Three charges: a lower bound from the local energy, built term by term

Particles 1 and 2 move with masses 1 and 10 and charges −1 and −1, around a fixed particle 3 of charge 1.5. The distances of 1 and 2 from 3 are a and b, and from each other u. Throughout, ∇² stands for Σ∇ᵢ²/mᵢ and ∇f·∇g for Σ∇ᵢf·∇ᵢg/mᵢ, summed over the moving particles. E is the ground-state energy. In units with ħ = 1, in which the Coulomb energy of unit charges at unit distance is 1,
  H = −∇²/2 + V, with V = −3/(2a) − 3/(2b) + 1/u.
A large variational calculation gives E ≈ −11.3765 (computed), and the continuum starts at −11.25. The task is to prove a lower bound without a basis set.

The configurations are |a − b| ≤ u ≤ a + b. The cosines of the triangle's angles at 1, 2 and 3 are c₁ = (a² + u² − b²)/(2au), c₂ = (b² + u² − a²)/(2bu) and c = (a² + b² − u²)/(2ab). The lowest state is unique and has no nodes, so it is a function of a, b and u. With Δ = ∇²,
  |∇a|² = 1, |∇b|² = 1/10, |∇u|² = 11/10, ∇a·∇b = 0, ∇a·∇u = c₁, ∇b·∇u = c₂/10, Δa = 2/a, Δb = 1/(5b), Δu = 11/(5u).

The local energy of φ = exp(−S) is
  W = Hφ/φ = V + ΔS/2 − |∇S|²/2.
For any state ψ of this form, integration by parts gives ⟨ψ|H − W|ψ⟩ = ∫|∇ψ − ψ∇φ/φ|²/2 ≥ 0, so E ≥ inf W (Barta's inequality). Here S must be finite inside the region. It may have cusps, but no kink across a surface, which would add a delta function to W. W is concave in the coefficients of S, so optimizing them is a convex problem with one constraint for each configuration, and only a few constraints are active. Adding a multiple of f to S changes W at the rate Δf/2 − ∇S·∇f. It can raise the best bound by at most its coefficient times the sum of these rates, weighted by the active constraints' Lagrange multipliers. Limits are for ε → 0⁺. Where W diverges, the constraint is that its leading coefficient is not negative, and the rates are those of that coefficient. The rates use the printed coefficients. Multipliers and optimized values are only computed. The multipliers add up to 1, apart from those where W diverges, and negligible ones are left out. “Proved” means that W ≥ the bound, with its denominators cleared, was verified rigorously for all configurations by Bernstein subdivision. Proved bounds are rounded down, and the gaps and their percentages come from the bounds and E as printed.

Start with S = αa + βb + γu, for which
  W = (2α − 3)/(2a) + (β − 15)/(10b) + (11γ + 10)/(10u) − α²/2 − β²/20 − 11γ²/20 − αγc₁ − βγc₂/10.
With γ = 0, β = 15 and α = 1.5, E ≥ −12.38 is proved, which leaves a gap of 1.0 to the computed E.
At the optimum, the active constraints are:
  (1) a = 1/ε + 0.5, b = 0.5, u = 1/ε (particle 1 far away, in line on the same side of 3): W → −α²/2 − αγ − β²/20 + βγ/10 − 11γ²/20 + β/5 − 3, multiplier 1
  (2) a = 0.5 + ε, b = ε, u = 0.5 (particle 2 at 3, in line on the same side of 3): εW → β/10 − 3/2, multiplier 13
  (3) a = ε, b = 0.5 + ε, u = 0.5 (particle 1 at 3, in line on the same side of 3): εW → α − 3/2, multiplier 1.5
Constraint (1) lies on a = 1/ε + ℓ, b = ℓ, u = 1/ε for some ℓ, where
  W → (β − 15)/(10ℓ) − (α + γ)²/2 − (β − γ)²/20.

Each new term comes from a scan of simple ones, with constants sized from the variational wave function. Every candidate in turn is added, with all the coefficients roughly optimized, and one is picked by how much of the gap it closes, with a penalty for a long Δf. The other candidates shown are sampled afterwards, favouring those that gain, but leaving out any that beat it or nearly tie. Pairs of the candidates shown are tried too, though some may be skipped. A pair is kept only if it looks clearly better than those tried that include the term picked and have no tiny coefficient. The search also tries dropping a term that it added earlier, or changing any constant in it. These tries are reported only when they are adopted.

Round 1. About 180 candidates are tried for a term δf, including these:
  f = a²/(b + u), Δf = 6/(b + u) − a²/(5b(b + u)²) − 11a²/(5u(b + u)²) − 4ac₁/(b + u)² + 2a²(6 + c₂)/(5(b + u)³).
  f = bu/(2 + a + b + u).
  f = (u − a)³/(0.3 + b)², Δf = −6(u − a)²/(a(0.3 + b)²) + 33(u − a)²/(5u(0.3 + b)²) + 3(21 − 20c₁)(u − a)/(5(0.3 + b)²) − 2(u − a)³/(5b(0.3 + b)³) − 6c₂(u − a)²/(5(0.3 + b)³) + 3(u − a)³/(5(0.3 + b)⁴).
  f = ab/(a + b), Δf = (a⁴ + 10b⁴)/(5ab(a + b)³).
  f = ln(2 + a − b + u), Δf = 2/(a(2 + a − b + u)) − 1/(5b(2 + a − b + u)) + 11/(5u(2 + a − b + u)) − (11 + 10c₁ − c₂)/(5(2 + a − b + u)²).
One more from the sample is left out, because its weighted sum of rates is unreliable.
With all the coefficients optimized again:
  f | rates at (1), (2), (3) | weighted sum | best δ | bound
  a²/(b + u) | −1.7, −0.1, 0 | −3 | −0.41 | −11.81
  bu/(2 + a + b + u) | −0.65, 0.017, −0.028 | −0.47 | no gain (meaning under about 1% of what is left to gain)
  (u − a)³/(0.3 + b)² | 1.1, 0, −1.2 | −0.7 | no gain
  ab/(a + b) | −1.3, 0.1, 1 | 1.5 | 0.98 | −11.71
  ln(2 + a − b + u) | 0, −0.033, 0.5 | 0.32 | no gain
Keep ab/(a + b), so that S = αa + βb + γu + δab/(a + b).
With δ = 0.98, γ = 0, β = 14.02 and α = 0.97, E ≥ −11.73 is proved, which leaves a gap of 0.35.
At the optimum, the active constraints are:
  (1) a = 1/ε² + 1/ε, b = 1/ε, u = 1/ε² (both far away, in line on the same side of 3): W → −α²/2 − αγ − β²/20 + βγ/10 − βδ/10 − 11γ²/20 + γδ/10 − δ²/20, multiplier 0.64
  (2) a = 1/ε², b = 1/ε, u = 1/ε² + 1/ε (both far away, in line on opposite sides of 3): W → −α²/2 − αγ − β²/20 − βγ/10 − βδ/10 − 11γ²/20 − γδ/10 − δ²/20, multiplier 0.36
  (3) a = 1/ε + ε, b = ε, u = 1/ε (particle 2 at 3, particle 1 far away, in line on the same side of 3): εW → β/10 + δ/10 − 3/2, multiplier 14
  (4) a = ε, b = ε, u = 2ε (both at 3, in line on opposite sides of 3): εW → α + β/10 + 11γ/20 + 11δ/80 − 5/2, multiplier 1

Round 2. About 180 candidates are tried for a term ηf, including these:
  f = a²/(b + u).
  f = b/(2 + a + u), Δf = 1/(5b(2 + a + u)) − 2b/(a(2 + a + u)²) − 11b/(5u(2 + a + u)²) − c₂/(5(2 + a + u)²) + b(21 + 20c₁)/(5(2 + a + u)³).
  f = a(b − u)/(1 + b + u).
  f = u/(1 + a + b), Δf = 11/(5u(1 + a + b)) − (10c₁ + c₂)/(5(1 + a + b)²) − 2u/(a(1 + a + b)²) − u/(5b(1 + a + b)²) + 11u/(5(1 + a + b)³).
  f = ln(1/200 + b²), Δf = 3/(5(1/200 + b²)) − 2b²/(5(1/200 + b²)²).
  f = ln(1 + a), Δf = 2/(a(1 + a)) − 1/(1 + a)².
  f = ln(0.01 + b²), Δf = 3/(5(0.01 + b²)) − 2b²/(5(0.01 + b²)²).
With all the coefficients optimized again:
  f | rates at (1), (2), (3), (4) | weighted sum | best η | bound
  a²/(b + u) | −0.97, 2.0, −0.1, 0.76 | −0.54 | −0.049 | −11.70
  b/(2 + a + u) | 0, 0, 0, 0.05 | 0.05 | 0.92 | −11.67
  a(b − u)/(1 + b + u) | −2.0, −2.0, 0.2, 0 | 0.8 | no gain
  u/(1 + a + b) | 0, 0, 0, 0.55 | 0.55 | 0.15 | −11.69
  ln(1/200 + b²) | 0, 0, 0, 0 | 0 | no gain
  ln(1 + a) | 0, 0, 0, 1 | 1 | 0.52 | −11.46
  ln(0.01 + b²) | 0, 0, 0, 0 | 0 | no gain
Keep ln(1 + a), so that S = αa + βb + γu + δab/(a + b) + η ln(1 + a).
With η = 0.5, δ = 0.8, γ = −0.014, β = 14.24 and α = 0.52, E ≥ −11.464 is proved, which leaves a gap of 0.088.

So far, S = 0.52a + 14.24b − 0.014u + 0.8ab/(a + b) + 0.5 ln(1 + a)
gives E ≥ −11.464. The gap is 8.7% of the first one, and 69% of the binding energy.

The search went further. Those steps are left out, as each gained little or was not proved, but they did lead to a better bound. The best one proved is E ≥ −11.436, which leaves a gap of 0.060, and comes from
  S = 0.63a + 14.282b − 0.062u + 0.64ab/(a + b) + 0.5 ln(1 + a) + 0.004 ln(0.01 + b²) − 0.09 ln(1 + u) − 0.08a²/(b + u).